Thermal correlation of the spin-½ XY ferromagnet in a field on the kagome lattice at T = 8

The infinite kagome lattice has sites A, B and C in each cell (x,y). The bonds are A–B, A–B(−1,0), A–C, A–C(0,−1), B–C, B–C(1,−1) and their translates, where a bare letter means cell 0. Each site has Pauli matrices X, Y, Z, and H is the sum of −XᵢXⱼ − YᵢYⱼ over bonds and −Zᵢ over sites. Bound ⟨X₁X₂⟩, where spin 1 is on A and spin 2 is on B, in any equilibrium state at temperature T = 8 that has all of H's symmetries.

Bounds are rounded outwards (lower ones down, upper ones up), unless marked "about". Gaps come from the printed numbers.

In equilibrium no local operator a can lower the free energy, which gives the energy–entropy balance ⟨a†[H,a]⟩/T ≥ ⟨a†a⟩ ln(⟨a†a⟩/⟨aa†⟩). The right side is convex, and so at least its tangent (1 + t)⟨a†a⟩ − c⟨aa†⟩ whenever c ≥ eᵗ.

Number the nearby sites 3 = B(−1,0), 4 = C, 5 = C(0,−1), 6 = A(1,0), 7 = C(1,−1). Then [H, X₁] = 2iZ₁Y₂ + 2iZ₁Y₃ + 2iZ₁Y₄ + 2iZ₁Y₅ − 2iY₁ and [H, Z₁] = 2iY₁X₂ − 2iX₁Y₂ + 2iY₁X₃ − 2iX₁Y₃ + 2iY₁X₄ − 2iX₁Y₄ + 2iY₁X₅ − 2iX₁Y₅, and so on. Symmetry, with complex conjugation, reduces the averages needed below to m₁ = ⟨X₁X₂⟩, m₂ = ⟨Z₁Z₂⟩, m₃ = ⟨X₂X₃⟩ and m₄ = ⟨X₂X₅⟩. Each inequality is scaled to whole numbers.

For a lower bound:
a = Z₂ has ⟨a†a⟩ = 1, ⟨aa†⟩ = 1 and ⟨a†[H,a]⟩ = 16m₁, and with t = 0, c = 1 gives m₁ ≥ 0.
So m₁ ≥ 0.

For an upper bound:
a = X₁X₂ + Y₁Y₂ + Z₁Z₂ has ⟨a†a⟩ = 3 − 4m₁ − 2m₂, ⟨aa†⟩ = 3 − 4m₁ − 2m₂ and ⟨a†[H,a]⟩ = 32m₁ − 16m₃ − 16m₄, and with t = 0, c = 1 gives 2m₁ − m₃ − m₄ ≥ 0.
a = X₂ + X₁Z₂ + iY₁ + iZ₁Y₂ has ⟨a†a⟩ = 4 − 4m₂, ⟨aa†⟩ = 4 + 4m₂ and ⟨a†[H,a]⟩ = 48m₁, and with t = 1/4, c = 9/7 gives 1 + 42m₁ + 71m₂ ≥ 0.
a = Z₂ + iX₁Y₂ − iY₁X₂ − Z₁ has ⟨a†a⟩ = 4 + 8m₁ − 4m₂, ⟨aa†⟩ = 4 − 8m₁ − 4m₂ and ⟨a†[H,a]⟩ = 16 + 96m₁ − 16m₂ + 16m₃ + 16m₄, and with t = 1, c = 11/4 gives 5 − 26m₁ − 5m₂ + 2m₃ + 2m₄ ≥ 0.
Added with weights 27, 1, 14, these make 71 − 268m₁ + m₂ + m₃ + m₄ ≥ 0. As no m exceeds 1 in size, m₁ ≤ 37/134, about 0.276.

Imposing this for every a on k connected sites, at 12 equally spaced t up to ±0.6875, with stationarity and positive density matrices on k + 1 sites, is a semidefinite program. Gaps are relative to the last interval's midpoint, 0.156.
k | shapes of k sites | unknown averages | m₁ ≥ | m₁ ≤ | gap | time
1 | 1 | 3 | −0.001 | 1.000 | 642% | 0.1 s
2 | 1 | 15 | 0.066 | 0.273 | 133% | 0.2 s
3 | 3 | 81 | 0.090 | 0.221 | 84% | 4 s

At k = 3, the range is [−0.334, 0.624] without the balance inequalities, [0.090, 0.585] with only the negative t, [0.077, 0.222] with only the positive t, and [0.089, 0.243] with four t up to ±0.5625. Leaving out stationarity changes neither end by as much as 0.001. At other temperatures, with the t spaced to suit, it is [0.029, 0.036] at T = 32, [0.054, 0.081] at T = 16, [0.133, 0.582] at T = 4 and [0.164, 0.624] at T = 2.